Temple's bound by hand for the lowest S level of charges −3, −2, +9 with masses 1, 1, 9

Particles 1, 2 and 3 have charges −3, −2, +9 and masses 1, 1, 9, and move in continuous space. With ħ = 1,
H = p₁²/2 + p₂²/2 + p₃²/18 − 27/r₁ − 18/r₂ + 6/r₁₂,
where r₁ and r₂ are measured from particle 3 and p₃ = −p₁ − p₂.
The S sector has L = 0 and even parity. Its continuum starts at E∞ = −328.05, the 1s energy of the pair (1, 3), whose reduced mass is 0.9. Enclose its lowest level E₁ with a single exponential, relative to the binding energy B = E∞ − E₁.

Bounds are rounded outwards (lower ones down, upper ones up). Gaps and the final percentages come from the printed numbers.

Removing the recoil. Particle 3's kinetic energy and a share of particle 1's attraction form a hydrogenic problem, so p₃²/18 − 2.7/r₁ ≥ −9 × 2.7²/2. That leaves an atom with a fixed centre:
H ≥ H′ = p₁²/2 + p₂²/2 − 24.3/r₁ − 18/r₂ + 6/r₁₂ − 32.805

The next level. Removing the positive term 6/r₁₂ lowers the first levels to −490.05 (1s1s), −368.55 (1s2s) and −346.05 (1s3s). On 1s1s and 1s2s, r₁₂ has the matrix D ≈ [0.1067, −0.02702; −0.02702, 0.3402], and by Cauchy–Schwarz 1/r₁₂ is at least the operator that is D⁻¹ on them and 0 elsewhere (Bazley's projection). Adding 6D⁻¹ to their energies gives [−432.663, 4.558; 4.558, −350.551], with eigenvalues −432.92 and −350.30. 1s3s and the higher states stay put, so, rounding down, E₂ ≥ −350.3. With no level in between, (H − E₁)(H + 350.3) ≥ 0, which is Temple's E₁ ≥ ⟨H⟩ − σ²/(−350.3 − ⟨H⟩) for a state with ⟨H⟩ < −350.3 and variance σ².

An uncorrelated function. Take φ = exp(−24r₁ − 14.5r₂), with θᵢ the angle at particle i:
Hφ/φ = −15725/36 − 1/(3r₁) − 17/(9r₂) + 6/r₁₂ − (116/3) cos θ₃.
Here ⟨1/r₁⟩ = 24, ⟨1/r₂⟩ = 14.5, ⟨1/r₁₂⟩ ≈ 11.16 and ⟨cos θ₃⟩ = 0, so ⟨H⟩ ≈ −436.81 − 8.00 − 27.39 + 66.96 = −405.24, which rounds up to −405.2. Also ⟨1/r₁₂²⟩ ≈ 215.2, ⟨1/r₁²⟩ = 1152, ⟨1/(r₁r₁₂)⟩ ≈ 298.6, ⟨1/r₂²⟩ = 420.5, ⟨1/(r₂r₁₂)⟩ ≈ 212.8, ⟨cos² θ₃⟩ = 1/3 and ⟨cos θ₃/r₁₂⟩ ≈ 2.122. The covariances of 1/r₁, 1/r₂, 1/r₁₂ and cos θ₃ are
[576, 0, 30.8, 0; 0, 210, 51.0, 0; 30.8, 51.0, 90.7, 2.12; 0, 0, 2.12, 0.333].
Weighted by the coefficients in Hφ/φ, the diagonal gives 64 + 749 + 3265 + 498 and the cross terms −2263, so σ² ≈ 2313. Subtracting 2313/54.9 gives −447.4 ≤ E₁ ≤ −405.2.

A correlated function. Take φ = exp(−24r₁ − 15r₂ + 1.1r₁₂):
Hφ/φ = −446.21 − 1/(3r₁) − 4/(3r₂) + 3.8/r₁₂ + 26.4 cos θ₁ + 16.5 cos θ₂ − 40 cos θ₃.
Here ⟨1/r₁⟩ ≈ 23.4646, ⟨1/r₂⟩ ≈ 14.1434, ⟨1/r₁₂⟩ ≈ 10.5806, ⟨cos θ₁⟩ ≈ 0.486690, ⟨cos θ₂⟩ ≈ 0.778704 and ⟨cos θ₃⟩ ≈ −0.0356906, so ⟨H⟩ ≈ −446.2100 − 7.8215 − 18.8579 + 40.2063 + 12.8486 + 12.8486 + 1.4276 = −405.5583, which rounds up to −405.55. The covariances of 1/r₁, 1/r₂, 1/r₁₂, cos θ₁, cos θ₂ and cos θ₃ are
[557.5, −2.200, 30.00, −3.139, 2.000, 0.2302; −2.200, 204.5, 47.99, 2.000, −2.047, 0.09381; 30.00, 47.99, 79.67, −0.6725, −1.076, 2.000; −3.139, 2.000, −0.6725, 0.2530, −0.04483, −0.2093; 2.000, −2.047, −1.076, −0.04483, 0.1144, −0.08529; 0.2302, 0.09381, 2.000, −0.2093, −0.08529, 0.3304].
Weighted by the coefficients in Hφ/φ, the diagonal gives 61.94 + 363.56 + 1150.43 + 176.33 + 31.15 + 528.64 and the cross terms −927.89, so σ² ≈ 1384.2. Subtracting 1384.2/55.25 gives −430.7 ≤ E₁ ≤ −405.55.

For scale, a separate calculation with 91 Hylleraas terms gives −407.1934 ≤ E₁ ≤ −407.1920, whose upper end gives B ≈ 79.1. These are several choices of exp(−αr₁ − βr₂ + γr₁₂), some tuned on a coarse grid:
choice | α, β, γ | E₁ ≤ | σ² | E₁ ≥ | gap/B
hydrogenic | 24.3, 16.2, 0 | −401.5 | 3180 | −463.7 | 0.79
tuned for ⟨H⟩ at γ = 0 | 23.5, 13.5, 0 | −406.0 | 2620 | −453.1 | 0.60
tuned for Temple at γ = 0 | 24, 14.5, 0 | −405.2 | 2313 | −447.4 | 0.53
tuned for ⟨H⟩ | 23.5, 13.5, 0.3 | −406.1 | 2286 | −447.1 | 0.52
tuned for Temple | 24, 15, 1.1 | −405.55 | 1384.2 | −430.7 | 0.32
exact cusps | 24.3, 16.2, 3 | −401.6 | 3486 | −469.6 | 0.86

One more term, ψ = (1 + t f) exp(−24r₁ − 15r₂ + 1.1r₁₂), with t chosen for the lower bound:
f | t | E₁ ≤ | σ² | E₁ ≥ | gap/B
r₁₂² | −2.9 | −405.1 | 1152 | −426.2 | 0.27
r₁r₂ cos θ₃ | 9.5 | −406.39 | 856 | −421.7 | 0.19
(r₁ − r₂)² | 2.1 | −405.9 | 1210 | −427.7 | 0.28
r₁r₂ | −2.2 | −405.4 | 1330 | −429.6 | 0.31
r₂² | 11 | −405.2 | 1210 | −427.3 | 0.28
The table leaves out f = r₁₂, r₁, r₂ and (r₁₂ − r₂), each of which removes under 3% of the lower bound's error. For f = r₁r₂ cos θ₃, in Lehmann's form, E₁ ≥ −350.3 + ‖(H + 350.3)ψ‖²/⟨ψ|H + 350.3|ψ⟩ ≈ −350.3 − (4438 − 92.36t + 4.722t²)/(55.26 + 0.1600t − 0.01004t²), which at t = 9.5 is at least −421.7.

Measured from −407.1920, that function's upper bound is 1.0% of B higher and its lower bound 18% lower, against 105% without repulsion. Bazley's small matrix itself gives E₁ ≥ −433.0, which is 33% lower.